12 repelling beads joined by 18 springs

Classical beads a to l move in three dimensions. Each of the springs ab, af, ak, bc, bg, cd, cj, de, dl, ef, ej, fg, gh, hi, hl, ij, ik, kl has the energy r²/2, and each of the 66 pairs of beads adds 1/r², r being their distance. Springs can cross. Enclose the lowest energy E₀.

Bounds are rounded outwards (lower ones down, upper ones up), the best c down, and energies in other dimensions up. Unless stated otherwise, gaps come from the printed bounds.

For any w > 0, 1/r² ≥ m(w) − wr²/2 with m = √(2w), and equality at w = 2/r⁴. Giving each pair a weight w leaves Σ m(w) plus a quadratic form in the positions, with the matrix Ω = L − L(w), where L is the springs' graph Laplacian and L(w) that of the weights. So Ω ⪰ 0 proves E₀ ≥ Σ m(w).

Equal weights. The degrees are 3, 3, 3, 3, 3, 3, 3, 3, 3, 3, 3, 3, and det(λ − L) = λ(λ − 2)³(λ − 4)³(λ − 6)(λ² − 6λ + 6)². Its lowest nonzero root, 1.2679, must cover the eigenvalue 12w of L(w), so w = 0.1056 (rounded down) and E₀ ≥ 30.33.

Paths. There are 18, 30, 18 pairs at graph distances D = 1, 2, 3. Try w = c/D⁴. By Cauchy–Schwarz a pair's r² is at most D times the sum of r² along a shortest path, so it loads each spring there by c/D³, shared equally among such paths. The loads, divided by c, are
ak bc dl ef gh ij: 1 + 4/8 + (11/3)/27 = 1.6358
ab af bg cd cj de ej fg hi hl ik kl: 1 + 3/8 + (8/3)/27 = 1.4738
Loads up to 1 keep Ω ⪰ 0, so c ≈ 0.6113. The unrounded c gives m ≈ 1.1057, 0.2764, 0.1229 and E₀ ≥ 30.40. Testing Ω directly allows c = 0.7452, for 33.57.

Free weights. E is convex in the Gram matrix of the beads, so its minimum in 11 dimensions is easy to find, and its unrounded distances give the best w, here rounded down.
pairs | D | r | w | m | r in 3D
ab af bg cd cj de ej fg hi hl ik kl | 1 | 1.405 | 0.512 | 1.01193 | 1.19–1.84
ak bc dl ef gh ij | 1 | 1.486 | 0.409 | 0.90443 | 1.52
ac ae ai al bd bh bj bk cg ci cl df dh dk eg ei el fh fj fk gi gl hj jk | 2 | 2.274 | 0.0747 | 0.38652 | 1.81–2.78
ag bf ce dj hk il | 2 | 1.751 | 0.212 | 0.65115 | 1.49
ad aj bi bl ch ck dg eh ek fi fl gj | 3 | 2.482 | 0.0526 | 0.32435 | 2.48–3.22
ah be cf di gk jl | 3 | 2.297 | 0.0719 | 0.37921 | 1.60–2.54
Ω has the diagonal 0.879, 0.879, 0.879, 0.879, 0.879, 0.879, 0.879, 0.879, 0.879, 0.879, 0.879, 0.879, and exact elimination finds only the positive pivots 0.879, 0.608, 0.376, 0.436, 0.520, 0.02, 0.155, 0.01, 0.02, 0.003, 0.006. So E₀ ≥ 36.92. Weights of 14 digits (0.01 s) give 36.95, and with the best of 150 descents in 3D,
36.95 ≤ E₀ ≤ 39.22.

Relative to the upper bound, the gap is 23% with equal weights, 22% with paths, 14% with the best c and 5.8% with free weights. The relaxed optimum spans 5 dimensions (numerically), with Σx² = 7.28, 7.28, 3.06, 3.06, 3.06 along its principal axes. The trial has Σx² = 10.3, 10.3, 5.27. Of the gap, from unrounded values, 9.3% is the quadratic form Ω, and the tangents lose 90.7%, led by the rows of ab (36.0%), ac (24.7%) and ah (14.8%). The best energies found in 1D (81.67) and in 2D (44.19) obey the same bound.